Bound states of a waveguide junction with four leads

· · · · A · ↑ · ·
· · · B C D E · ↑
↑ · · F G H I J K
L M N O · P · Q ·
· R · ↓ · S · · ·

A to S are unit squares. Each arrow continues its row or column to infinity. With hard walls, bound the eigenvalues λₙ of −∇² below the continuum.

Bounds are rounded outwards (lower ones down, upper ones up). Gaps and binding energies come from the printed numbers.

The leads are 1 wide, so the continuum's edge is π² = 9.869604. Cutting off the leads and separating these pieces, with Neumann conditions on all sides that aren't entirely wall, can only lower any level that lies below the edge:

piece | size | hard on | levels/π²
A | 1×1 | left, right, top | too high: 1 + (1/2)² = 5/4
BCDE | 4×1 | left, right | (1/4)² + 0 = 1/16; (1/2)² + 0 = 1/4; (3/4)² + 0 = 9/16; too high: 1 + 0 = 1
FGHIJK | 6×1 | left, right | (1/6)² + 0 = 1/36; (1/3)² + 0 = 1/9; (1/2)² + 0 = 1/4; (2/3)² + 0 = 4/9; (5/6)² + 0 = 25/36; too high: 1 + 0 = 1
L | 1×1 | left, bottom | (1/2)² + (1/2)² = 1/2; too high: (1/2)² + (3/2)² = 5/2
MR | 1×2 | bottom, top | 0 + (1/2)² = 1/4; too high: 0 + 1 = 1
N | 1×1 | bottom, top | too high: 0 + 1 = 1
O | 1×1 | right | (1/2)² + 0 = 1/4; too high: (1/2)² + 1 = 5/4
PS | 1×2 | left, right, bottom | too high: 1 + (1/4)² = 17/16
Q | 1×1 | left, right, bottom | too high: 1 + (1/2)² = 5/4

With eleven values below 1, at most eleven levels lie there. Hard walls around BCDEFGHI (4×2, with 5/16, 1/2 and 13/16) prove at least three.

Cut each lead off. A hard wall at the cut raises the levels. A Robin wall with the coefficient κ = √(t − ε), where t is that lead's threshold, can only lower any level that lies below the energy ε. With ε at the edge, finite elements (Lehmann–Goerisch from below, Ritz from above) bracket the count:

lead kept, in widths | Robin levels ≥ | hard levels ≤ | count | time
0 | 2.610, 4.246, 6.561, 7.031, 7.252, 7.410, 8.190, 9.492, 10.30 | 2.681, 4.456, 7.077, 7.977, 8.156, 8.489, 9.626, 10.53 | 7 to 8 | 1.4 s
1/2 | 2.649, 4.355, 6.851, 7.461, 7.722, 7.856, 8.449, 9.643, 10.21 | 2.654, 4.373, 6.928, 7.646, 7.913, 8.073, 8.817, 10.10 | 7 to 8 | 1.0 s
3/2 | 2.651, 4.364, 6.888, 7.546, 7.812, 7.951, 8.570, 9.701, 10.05 | 2.652, 4.365, 6.892, 7.556, 7.825, 7.967, 8.607, 9.872 | 7 to 8 | 1.3 s

Putting ε at each level gives the lower bounds below, and trial tails that decay at the rate κ give the upper ones. Binding is the edge minus the upper bound.

n | κ | lower | upper | binding/edge | gap/binding
1 | 2.686 | 2.65176 | 2.65179 | 73.1% | 0.00042%
2 | 2.346 | 4.36425 | 4.36428 | 55.8% | 0.00054%
3 | 1.725 | 6.88962 | 6.89001 | 30.2% | 0.013%
4 | 1.522 | 7.55074 | 7.55090 | 23.5% | 0.0069%
5 | 1.431 | 7.81837 | 7.81856 | 20.8% | 0.0093%
6 | 1.382 | 7.95891 | 7.95909 | 19.4% | 0.0094%
7 | 1.131 | 8.58760 | 8.58787 | 13.0% | 0.021%
8 | 0.3394 | 9.75413 | 9.75429 | 1.17% | 0.14%

So exactly eight levels lie below the edge, and the hard walls miss one. The maps give the trial probabilities in percent (uncertified), with the sign of ψ, or ± where both signs matter.

n = 1, with under 1% in the leads:
 ·  ·  ·  ·  1  ·  ·  ·  ·
 ·  ·  ·  4 21 19  5  ·  ·
 ·  ·  ·  4 18 22  5 <1 <1
<1 <1 <1 <1  ·  1  · <1  ·
 · <1  ·  ·  · <1  ·  ·  ·

n = 2, with under 1% in the leads:
  ·   ·   ·   ·  <1   ·   ·   ·   ·
  ·   ·   · +11 +15  −9 −13   ·   ·
  ·   ·   · +13 +11 −12 −14  −1  <1
 <1  <1  <1  +1   ·  <1   ·  <1   ·
  ·  <1   ·   ·   ·  <1   ·   ·   ·

n = 3, with 2% in the leads:
  ·   ·   ·   ·  <1   ·   ·   ·   ·
  ·   ·   ·  +6  ±6  ±6 +10   ·   ·
  ·   ·   · +18  ±6  −7 +14 +10  +2
 <1  +1  +2  +9   ·  <1   ·  +1   ·
  ·  <1   ·   ·   ·  <1   ·   ·   ·

n = 4, with 5% in the leads (rounding makes the sum 101%):
  ·   ·   ·   ·  −1   ·   ·   ·   ·
  ·   ·   ·  −1  −4  <1  −1   ·   ·
  ·   ·   ·  +3  ±1  +4  −2 −10  −3
 +8 +25 +10 +15   ·  +1   ·  −2   ·
  ·  +5   ·   ·   ·  <1   ·   ·   ·

n = 5, with 5% in the leads:
  ·   ·   ·   ·  +1   ·   ·   ·   ·
  ·   ·   ·  <1  +5  ±1  −1   ·   ·
  ·   ·   ·  −5  ±1  −1  ±2 +19  +8
+10 +25  ±2  −5   ·  <1   ·  +4   ·
  ·  +5   ·   ·   ·  <1   ·   ·   ·

n = 6, with 6% in the leads:
  ·   ·   ·   ·  −2   ·   ·   ·   ·
  ·   ·   ·  −3  −7  −6 −16   ·   ·
  ·   ·   ·  ±1  +6 +17  ±2 +12  +6
 −2  −3  ±1  +3   ·  +4   ·  +2   ·
  ·  −1   ·   ·   ·  <1   ·   ·   ·

n = 7, with 10% in the leads:
  ·   ·   ·   ·  +2   ·   ·   ·   ·
  ·   ·   ·  −4 +10  +9  ±1   ·   ·
  ·   ·   ·  ±5  −3  −7  −3  +2  +2
 −3  −2  +7 +27   ·  −3   ·  <1   ·
  ·  <1   ·   ·   ·  <1   ·   ·   ·

n = 8, with 39% in the leads:
  ·   ·   ·   ·  +3   ·   ·   ·   ·
  ·   ·   ·  +2  +9  −4  −7   ·   ·
  ·   ·   ·  −3  −4  ±3 +11  ±2 −10
 <1  <1  +1  +1   ·  +1   ·  <1   ·
  ·  <1   ·   ·   ·  <1   ·   ·   ·